Replacing the long-range repulsion in a six-dot piece of the square lattice by a short-range lower bound

The dots, with one orbital each, lie on a square grid:

 1   2   3   4
 5   6

The six nearest-neighbour bonds are 1–2–3–4, 5–6, 1–5 and 2–6. The Hamiltonian is H = −t Σ hᵢⱼ + U Σ nᵢ↑nᵢ↓ + Σ Vᵢⱼnᵢnⱼ, where hᵢⱼ = Σσ (c†ᵢσ cⱼσ + h.c.) hops along a bond. Here t = 1 and U = 20, so energies are in units of t. The last sum has each pair of dots once. At r spacings apart, Vᵢⱼ is 8/r rounded to 0.01.

E₀ is the lowest energy of this finite extended Hubbard model with five electrons. How much of the repulsion can a short-range model keep, while staying below it as an operator?

Bounds are rounded outwards (lower ones down, upper ones up), and the uniform repulsion W is rounded down. Errors come from the printed numbers.

Up to one-body terms the repulsion is ½Σᵢⱼ Vᵢⱼnᵢnⱼ, with Vᵢᵢ = U. Its rows are:
dot 1: 20.00, 8.00, 4.00, 2.67, 8.00, 5.66
dot 2: 8.00, 20.00, 8.00, 4.00, 5.66, 8.00
dot 3: 4.00, 8.00, 20.00, 8.00, 3.58, 5.66
dot 4: 2.67, 4.00, 8.00, 20.00, 2.53, 3.58
dot 5: 8.00, 5.66, 3.58, 2.53, 20.00, 8.00
dot 6: 5.66, 8.00, 5.66, 3.58, 8.00, 20.00

Put xᵢ = nᵢ − ρᵢ, with ρ = (0.99, 0.13, 0.94, 1.02, 0.99, 0.93) rounded from the density of H's numerical ground state, so that Σxᵢ = 0; all eigenvalues below are on such neutral vectors. If V − W is positive semidefinite on them, dropping ½x·(V − W)x can only lower the energy. This is Onsager's argument, and it leaves the repulsion W and a one-body potential. The simpler model's ground state, tried in the full H, also gives an upper bound. A uniform on-site W can be as large as V's least eigenvalue, 9.297, whose charge pattern is (0.44, −0.62, 0.36, −0.19, −0.35, 0.36). With W = 9.29, the dropped term's mean in H's numerical ground state is spread over V's eigenvectors as follows.

eigenvalue v | ⟨x²⟩ along it | ½(v − 9.29)⟨x²⟩
9.297 | 0.1445 | 0.001
10.864 | 0.0850 | 0.067
14.311 | 0.0729 | 0.183
14.822 | 0.0720 | 0.199
22.259 | 0.0164 | 0.106

A small semidefinite program then chooses, for each of two ranges, a W that is positive semidefinite on neutral vectors and makes that mean nearly least, and V − W ⪰ 0 is checked exactly after rounding. The table has each entry where some W isn't 0.

dot or pair | V | W on-site | W up to one bond
1 | 20.00 | 11.55 | 15.42
2 | 20.00 | 6.79 | 12.14
3 | 20.00 | 11.78 | 16.02
4 | 20.00 | 8.49 | 19.17
5 | 20.00 | 5.65 | 15.75
6 | 20.00 | 13.12 | 12.64
1–2 | 8.00 | 0 | 1.96
1–5 | 8.00 | 0 | 3.63
2–3 | 8.00 | 0 | 2.10
2–6 | 8.00 | 0 | 0.42
3–4 | 8.00 | 0 | 6.07
5–6 | 8.00 | 0 | 2.77

Each interacting model's energy is certified by Cholesky factorization in every spin sector, in about 0.02 s. The best determinant found gives 50.497, which is 0.331 above the last row's upper bound. Errors are measured from that bound, as shares of this correlation energy.

W | largest eigenvalue of V − W | dropped term's mean in H's state | Σ⟨nᵢ↑nᵢ↓⟩ in the simpler model | E₀ ≥ | E₀ ≤ | lower bound's error
none (Hartree) | 22.26 | 2.371 | 1.82 | 32.140 | 71.558 | 5446%
uniform on-site | 12.97 | 0.556 | 0.14 | 49.240 | 50.837 | 280%
on-site | 13.45 | 0.499 | 0.14 | 48.406 | 54.562 | 532%
up to one bond | 1.22 | 0.037 | 0.08 | 50.126 | 50.168 | 12%
all of V | 0.00 | 0.000 | 0.08 | 50.165 | 50.166 | –

A lower bound loses the dropped mean plus whatever the simpler model gains by relaxing: in the row “on-site”, 0.499 + 1.261 = 1.760. Cutting V off in the fluctuations x, while keeping the one-body potential, isn't safe. Taking U alone or U and the bonds' Vᵢⱼ as W leaves least eigenvalues of −10.70 and −8.13 in V − W, and gives energies of about 51.006 and 50.113, the first of which is above E₀.